Seven quantum particles joined as a network of 12 bonds: bounds from springs

Seven distinguishable particles of mass 1 move in the two-dimensional continuum at zero total momentum. They are bonded along 12, 14, 15, 23, 24, 25, 26, 34, 35, 45, 57, 67, and H = Σpᵢ²/2mᵢ + Σ_bonds v(r), with ħ = 1. Bound the ground-state energy E for v = √r and v = r⁴.

Bounds are rounded outwards (lower ones down, upper ones up), and the constants in their formulas in the safe direction. Percentages come from the printed numbers.

If the kinetic energy is at least Σap², with each p conjugate to its bond, then E is at least the sum of the lowest levels e(a) of ap² + v. The naive split divides each particle's 1/2m equally among its bonds. Any springs kr²/2 on the bonds give a split that wastes nothing: if their ground state has ⟨r²⟩ = D on a bond, then a = kD²/2 and p = Σₗ⟨rₗ·r⟩pₗ/⟨r²⟩ (optimized Hall–Post). In the tables D, a and e are rounded down in turn, and sums count each bond of a row. For k = 1 the normal modes' z = ω² solve (z − 3)(z − 5)(z² − 7z + 7)(z² − 9z + 17) = 0, and are 1.21, 2.70, 3, 5, 5.79, 6.30, so Σω = ΣD ≈ 11.63.
bonds | naive a | D | a
12, 15, 23, 35 | 1/6 + 1/10 = 4/15 | 0.93468 | 0.43681
14, 34 | 1/6 + 1/8 = 7/24 | 0.95949 | 0.46031
24, 45 | 1/10 + 1/8 = 9/40 | 0.86961 | 0.37811
25 | 1/10 + 1/10 = 1/5 | 0.83200 | 0.34611
26, 57 | 1/10 + 1/4 = 7/20 | 1.10776 | 0.61356
67 | 1/4 + 1/4 = 1/2 | 1.18242 | 0.69905

For v = √r, scaling gives e(a) ≥ 1.51575 a^(1/5). The best springs obey k ∝ 1/D^(3/4), solved by iteration (0.06 s) and rounded.
bond | naive e | e at k = 1 | tuned k | D | a | e
12 (×4) | 1.163 | 1.28435 | 0.91 | 0.97881 | 0.43592 | 1.28383
14 (×2) | 1.184 | 1.29788 | 0.89 | 1.00549 | 0.44989 | 1.29195
24 (×2) | 1.124 | 1.24781 | 0.97 | 0.89916 | 0.39211 | 1.25692
25 | 1.098 | 1.22594 | 1 | 0.86259 | 0.37203 | 1.24377
26 (×2) | 1.228 | 1.37467 | 0.75 | 1.26586 | 0.60090 | 1.36895
67 | 1.319 | 1.41100 | 0.7 | 1.39245 | 0.67862 | 1.40266
Summing over bonds gives E ≥ 14.141 (naive), 15.61506 (k = 1) and 15.61739 (tuned k). Parabolas α + 0.394 kr²/2 that touch v lie above it, so envelope theory gives Σα + Σω ≤ 10.195 + 10.834 × √0.394, and E ≤ 16.996. A Gaussian with variances sD has ⟨H⟩ ≤ 2.7083/s + 13.043 s^(1/4), so E ≤ 15.710 at s = 0.862. Write it as exp(−ρ²/4s). Any function of this hyperradius ρ sees at most −0.90277∇² + 7.1197 √ρ in 12 dimensions, the operator that reproduces those terms, so E ≤ 15.689.
Thus 15.61739 ≤ E ≤ 15.689. Relative to the best upper bound, the three splits fall short by 9.9%, 0.47% and 0.46%, and the envelope misses by 8.3%. Tuning the springs closes 3% of the gap left at k = 1.

For v = r⁴, scaling gives e(a) ≥ 2.34482 a^(2/3). The best springs obey k ∝ D, solved by iteration (0.06 s) and rounded.
bond | naive e | e at k = 1 | tuned k | D | a | e
12 (×4) | 0.971 | 1.34990 | 0.85 | 1.01553 | 0.43830 | 1.35297
14 (×2) | 1.031 | 1.39790 | 0.87 | 1.04015 | 0.47063 | 1.41871
24 (×2) | 0.867 | 1.22608 | 0.8 | 0.95576 | 0.36539 | 1.19843
25 | 0.801 | 1.15589 | 0.77 | 0.91426 | 0.32181 | 1.10113
26 (×2) | 1.164 | 1.69309 | 0.96 | 1.13995 | 0.62375 | 1.71178
67 | 1.477 | 1.84692 | 1 | 1.19325 | 0.71192 | 1.86952
Summing over bonds gives E ≥ 12.286 (naive), 17.03655 (k = 1) and 17.04037 (tuned k). Parabolas α + 2.83 kr²/2 that touch v lie below it, so envelope theory gives Σα + Σω ≥ −4.566 + 10.877 × √2.83, and E ≥ 13.731. A Gaussian with variances sD has ⟨H⟩ ≤ 2.7195/s + 103.80 s², so E ≤ 17.305 at s = 0.236. Functions of its hyperradius see at most −0.90650∇² + 0.61786 ρ⁴ in 12 dimensions, so E ≤ 17.224.
Thus 17.04037 ≤ E ≤ 17.224. Relative to the best upper bound, the three splits fall short by 29%, 1.1% and 1.1%, and the envelope misses by 20%. Tuning the springs closes 2% of the gap left at k = 1.